Bound states of a waveguide junction with four leads

· · · A · · ·
· · · B C · ·
D · E F · · ·
G H I J K L M
N O P Q · · ↓
↓ · · R · · ·
· · S T U · ·
· · ↓ · ↓ · ·

A to U are unit squares. Each arrow continues its row or column to infinity. With hard walls, bound the eigenvalues λₙ of −∇² below the continuum.

Bounds are rounded outwards (lower ones down, upper ones up). Gaps and binding energies come from the printed numbers.

The leads are 1 wide, so the continuum's edge is π² = 9.869604. Cutting off the leads and separating these pieces, with Neumann conditions on all sides that aren't entirely wall, can only lower any level that lies below the edge:

piece | size | hard on | levels/π²
A, D | 1×1 | left, right, top | too high: 1 + (1/2)² = 5/4
BC, EF | 2×1 | left, right | (1/2)² + 0 = 1/4; too high: 1 + 0 = 1
GHIJNOPQ | 4×2 | left | (1/8)² + 0 = 1/64; (3/8)² + 0 = 9/64; (1/8)² + (1/2)² = 17/64; (3/8)² + (1/2)² = 25/64; (5/8)² + 0 = 25/64; (5/8)² + (1/2)² = 41/64; (7/8)² + 0 = 49/64; too high: (1/8)² + 1 = 65/64
KL | 2×1 | bottom, top | too high: 0 + 1 = 1
M | 1×1 | right, top | (1/2)² + (1/2)² = 1/2; too high: (1/2)² + (3/2)² = 5/2
R | 1×1 | left, right | too high: 1 + 0 = 1
STU | 3×1 | left, right | (1/3)² + 0 = 1/9; (2/3)² + 0 = 4/9; too high: 1 + 0 = 1

With twelve values below 1, at most twelve levels lie there. Hard walls around EFIJPQ (2×3, with 13/36 and 25/36) and GHNO (2×2, with 1/2) prove at least three.

Cut each lead off. A hard wall at the cut raises the levels. A Robin wall with the coefficient κ = √(t − ε), where t is that lead's threshold, can only lower any level that lies below the energy ε. With ε at the edge, finite elements (Lehmann–Goerisch from below, Ritz from above) bracket the count:

lead kept, in widths | Robin levels ≥ | hard levels ≤ | count | time
0 | 2.352, 3.757, 5.731, 6.704, 6.863, 8.072, 8.230, 8.759, 8.867, 9.533, 10.17 | 2.376, 3.969, 5.831, 7.024, 8.002, 8.154, 9.456, 9.991 | 7 to 10 | 0.8 s
1/2 | 2.365, 3.870, 5.782, 6.894, 7.336, 8.076, 8.884, 9.136, 9.331, 9.556, 10.16 | 2.367, 3.886, 5.795, 6.936, 7.555, 8.082, 9.376, 9.602, 9.980 | 8 to 10 | 1.0 s
3/2 | 2.365, 3.878, 5.788, 6.914, 7.435, 8.078, 9.099, 9.242, 9.525, 9.583, 10.11 | 2.367, 3.879, 5.789, 6.917, 7.446, 8.080, 9.211, 9.313, 9.660, 9.831, 10.26 | 10 | 1.2 s

Putting ε at each level gives the lower bounds below, and trial tails that decay at the rate κ give the upper ones. Binding is the edge minus the upper bound.

n | κ | lower | upper | binding/edge | gap/binding
1 | 2.738 | 2.36599 | 2.36601 | 76.0% | 0.00027%
2 | 2.447 | 3.87828 | 3.87830 | 60.7% | 0.00033%
3 | 2.019 | 5.78868 | 5.78876 | 41.3% | 0.0020%
4 | 1.718 | 6.91529 | 6.91536 | 29.9% | 0.0024%
5 | 1.558 | 7.44018 | 7.44040 | 24.6% | 0.0091%
6 | 1.338 | 8.07848 | 8.07881 | 18.1% | 0.018%
7 | 0.8478 | 9.15043 | 9.15056 | 7.29% | 0.018%
8 | 0.7715 | 9.27402 | 9.27416 | 6.03% | 0.024%
9 | 0.5107 | 9.60800 | 9.60861 | 2.64% | 0.23%
10 | 0.4964 | 9.62235 | 9.62309 | 2.50% | 0.30%

So exactly ten levels lie below the edge. The maps give the trial probabilities in percent (uncertified), with the sign of ψ, or ± where both signs matter.

n = 1, with under 1% in the leads:
 ·  ·  · <1  ·  ·  ·
 ·  ·  · <1 <1  ·  ·
<1  ·  5  4  ·  ·  ·
 2 10 30 17 <1 <1 <1
 2  8 15  7  ·  ·  ·
 ·  ·  · <1  ·  ·  ·
 ·  · <1 <1 <1  ·  ·

n = 2, with under 1% in the leads:
  ·   ·   ·  <1   ·   ·   ·
  ·   ·   ·  <1  <1   ·   ·
 <1   ·  −4  −6   ·   ·   ·
+13 +19  ±6 −13  −1  <1  <1
+13 +20  ±2  −3   ·   ·   ·
  ·   ·   ·  <1   ·   ·   ·
  ·   ·  <1  <1  <1   ·   ·

n = 3, with under 1% in the leads:
  ·   ·   ·  <1   ·   ·   ·
  ·   ·   ·  +3  <1   ·   ·
 <1   · +13 +22   ·   ·   ·
 +6  ±2  ±8  ±7  <1  <1  <1
 +6  ±3 −19 −10   ·   ·   ·
  ·   ·   ·  −1   ·   ·   ·
  ·   ·  <1  <1  <1   ·   ·

n = 4, with 1% in the leads:
  ·   ·   ·  <1   ·   ·   ·
  ·   ·   ·  −1  <1   ·   ·
 +1   ·  −4  ±1   ·   ·   ·
 +9  ±7 −15 +16  +2  <1  <1
+10  ±4  ±5 +19   ·   ·   ·
  ·   ·   ·  +3   ·   ·   ·
  ·   ·  <1  +2  <1   ·   ·

n = 5, with 5% in the leads (rounding makes the sum 97%):
  ·   ·   ·  <1   ·   ·   ·
  ·   ·   ·  +1  <1   ·   ·
 <1   ·  <1  <1   ·   ·   ·
 <1  <1  <1  −1  <1  <1  <1
 <1  <1  <1  <1   ·   ·   ·
  ·   ·   · +10   ·   ·   ·
  ·   · +15 +50 +15   ·   ·

n = 6, with under 1% in the leads (rounding makes the sum 99%):
  ·   ·   ·  +7   ·   ·   ·
  ·   ·   · +54 +12   ·   ·
 <1   ·  ±2  +9   ·   ·   ·
 <1  <1  −5  −2  <1  <1  <1
 <1  +1  +4  +3   ·   ·   ·
  ·   ·   ·  <1   ·   ·   ·
  ·   ·  <1  <1  <1   ·   ·

n = 7, with 24% in the leads:
  ·   ·   ·  <1   ·   ·   ·
  ·   ·   ·  <1  <1   ·   ·
 <1   ·  −1  <1   ·   ·   ·
 −1  <1  −1  +2  +6 +21 +41
 <1  +1  ±1  −1   ·   ·   ·
  ·   ·   ·  <1   ·   ·   ·
  ·   ·  <1  <1  <1   ·   ·

n = 8, with 14% in the leads (rounding makes the sum 97%):
  ·   ·   ·  <1   ·   ·   ·
  ·   ·   ·  +2  <1   ·   ·
 +7   ·  <1  −1   ·   ·   ·
+26 +10  +2  <1  <1  <1  +1
−19 −13  −2  <1   ·   ·   ·
  ·   ·   ·  <1   ·   ·   ·
  ·   ·  <1  <1  <1   ·   ·

n = 9, with 15% in the leads:
  ·   ·   ·  <1   ·   ·   ·
  ·   ·   ·  <1  <1   ·   ·
 <1   ·  −7  ±2   ·   ·   ·
 −3  +5  −6 +20 +12  ±1  −5
 −8  +7  ±3  −4   ·   ·   ·
  ·   ·   ·  −2   ·   ·   ·
  ·   ·  <1  <1  <1   ·   ·

n = 10, with 53% in the leads:
  ·   ·   ·  <1   ·   ·   ·
  ·   ·   ·  <1  <1   ·   ·
 <1   ·  <1  <1   ·   ·   ·
 <1  <1  <1  <1  <1  <1  <1
 <1  <1  <1  <1   ·   ·   ·
  ·   ·   ·  <1   ·   ·   ·
  ·   · +21  ±5 −21   ·   ·